Local energies of the spin-½ XY branched chain

Each cell n ∈ ℤ has spins aₙ, bₙ and cₙ of length ½ (ħ = 1), and

H = Σₙ [−aˣₙcˣₙ − cˣₙaˣₙ₊₁ − 0.5 (aʸₙcʸₙ + cʸₙaʸₙ₊₁ + aʸₙbʸₙ) − aˣₙbˣₙ].

Bound the ground-state energy per cell, e, by Barta's inequality with Jastrow functions.

Bounds are rounded outwards (lower ones down, upper ones and ⟨H⟩ up), but a fraction's decimal after ≈ is rounded to the nearest. Gaps come from the printed bounds.

No off-diagonal element in the z basis is positive. The ground state is then nonnegative, so for any ψ > 0, e is an average of the local energy Hψ/ψ per cell over configurations, and at least its minimum. A pattern lists the sites in the order a₁, b₁, c₁, a₂, … and repeats.

For ψ = 1 the local energy is −0.375 on ↑↑↑, −0.875 on ↑↑↓, −0.625 on ↑↓↑, −1.125 on ↑↓↓ and −1 on ↑↑↓↑↓↓, and a search of all patterns finds nothing lower than −1.125.

For ψ = Πₙ u^(2 bᶻₙcᶻₙ) v^(2 cᶻₙaᶻₙ₊₁), lowering aᶻₙ and lowering cᶻₙ multiplies ψ by u^(−2bᶻₙ) v^(−2cᶻₙ₋₁ − 2aᶻₙ₊₁); lowering aᶻₙ and raising cᶻₙ, by u^(2bᶻₙ) v^(−2cᶻₙ₋₁ + 2aᶻₙ₊₁); lowering cᶻₙ and lowering aᶻₙ₊₁, by u^(−2bᶻₙ); lowering cᶻₙ and raising aᶻₙ₊₁, by u^(−2bᶻₙ); lowering aᶻₙ and lowering bᶻₙ, by u^(−2cᶻₙ) v^(−2cᶻₙ₋₁); lowering aᶻₙ and raising bᶻₙ, by u^(2cᶻₙ) v^(−2cᶻₙ₋₁) (with the values before the move).

pattern | local energy | at u = 9/8, v = 8/9
↑↑↑ | −0.125(u⁻¹v⁻² + u⁻¹v⁻¹ + u⁻¹) | −0.3767
↑↑↓ | −0.375(u + uv²) − 0.125uv | −0.8802
↑↓↑ | −0.125(uv⁻² + u) − 0.375uv⁻¹ | −0.7932
↑↓↓ | −0.375(u⁻¹ + u⁻¹v + u⁻¹v²) | −0.8930
↑↓↑↓↑↓ | −0.375(u + uv) − 0.125uv² | −0.9080
↑↓↓↓↑↑ | −0.375(u⁻¹v⁻² + u⁻¹v⁻¹) − 0.125u⁻¹ | −0.9080

Each piece of the local energy depends on at most five consecutive spins, so a configuration is a path through overlapping words, and the lowest is a cycle. The table shows a few, including the lowest from a search of them all, the pattern ↑↓↑↓↑↓, so e ≥ −523/576 ≈ −0.9080.

A matrix-product state of bond dimension 16 gives e ≤ −0.78706. Each row below optimizes one factor for every product of z components of its type and of even degree. Distances count places in the order above. The factors printed above were simplified, so a row of the same type can do better. A gap is the distance to −0.78706 as a fraction of |e| ≈ 0.78706.

products | factors | e ≥ | gap | some lowest patterns | ⟨H⟩ in ψ | time
pairs, distance ≤ 1 | 3 | −0.895 | 14% | ↑↑↓, ↓↑↑, ↑↓↑↓↑↓ | −0.757 | 0.01 s
pairs, distance ≤ 2 | 6 | −0.835 | 6.1% | ↓↑↑, ↑↑↑↓↓↓, ↑↑↓↓↓↑ | −0.7833 | 0.02 s
pairs, distance ≤ 3 | 9 | −0.809 | 2.8% | ↑↑↑↓↓↓, ↑↑↓↑↓↓, ↑↑↓↓↓↑ | −0.7859 | 0.04 s
pairs, distance ≤ 4 | 12 | −0.804 | 2.2% | ↑↑↑↓↓↓, ↑↓↑↓↑↓, ↑↑↑↑↑↓↓↑↓ | −0.78660 | 0.1 s
pairs, distance ≤ 5 | 15 | −0.801 | 1.8% | ↑↑↑, ↑↑↓↓↓↑, ↑↓↑↓↑↓ | −0.78666 | 0.3 s
degree ≤ 4, distance ≤ 3 | 12 | −0.805 | 2.3% | ↑↑↓↓↓↑, ↑↓↓↓↑↑, ↓↑↑↓↓↑ | −0.78638 | 0.07 s
degree ≤ 4, distance ≤ 4 | 24 | −0.799 | 1.5% | ↑↑↑, ↑↑↑↓↓↓, ↑↓↑↓↑↓ | −0.78681 | 0.4 s

So local energies and that state give −0.799 ≤ e ≤ −0.78706. The lower bound comes from the optimized factors of the row “degree ≤ 4, distance ≤ 4”, by a separate certificate that is not printed. For comparison, locally translation-invariant density matrices on eight spins give e ≥ −0.78735 (0.4 s), a gap of 0.00029, which is 41 times narrower than the 0.01194 of local energies. Altogether, with those density matrices, −0.78735 ≤ e ≤ −0.78706.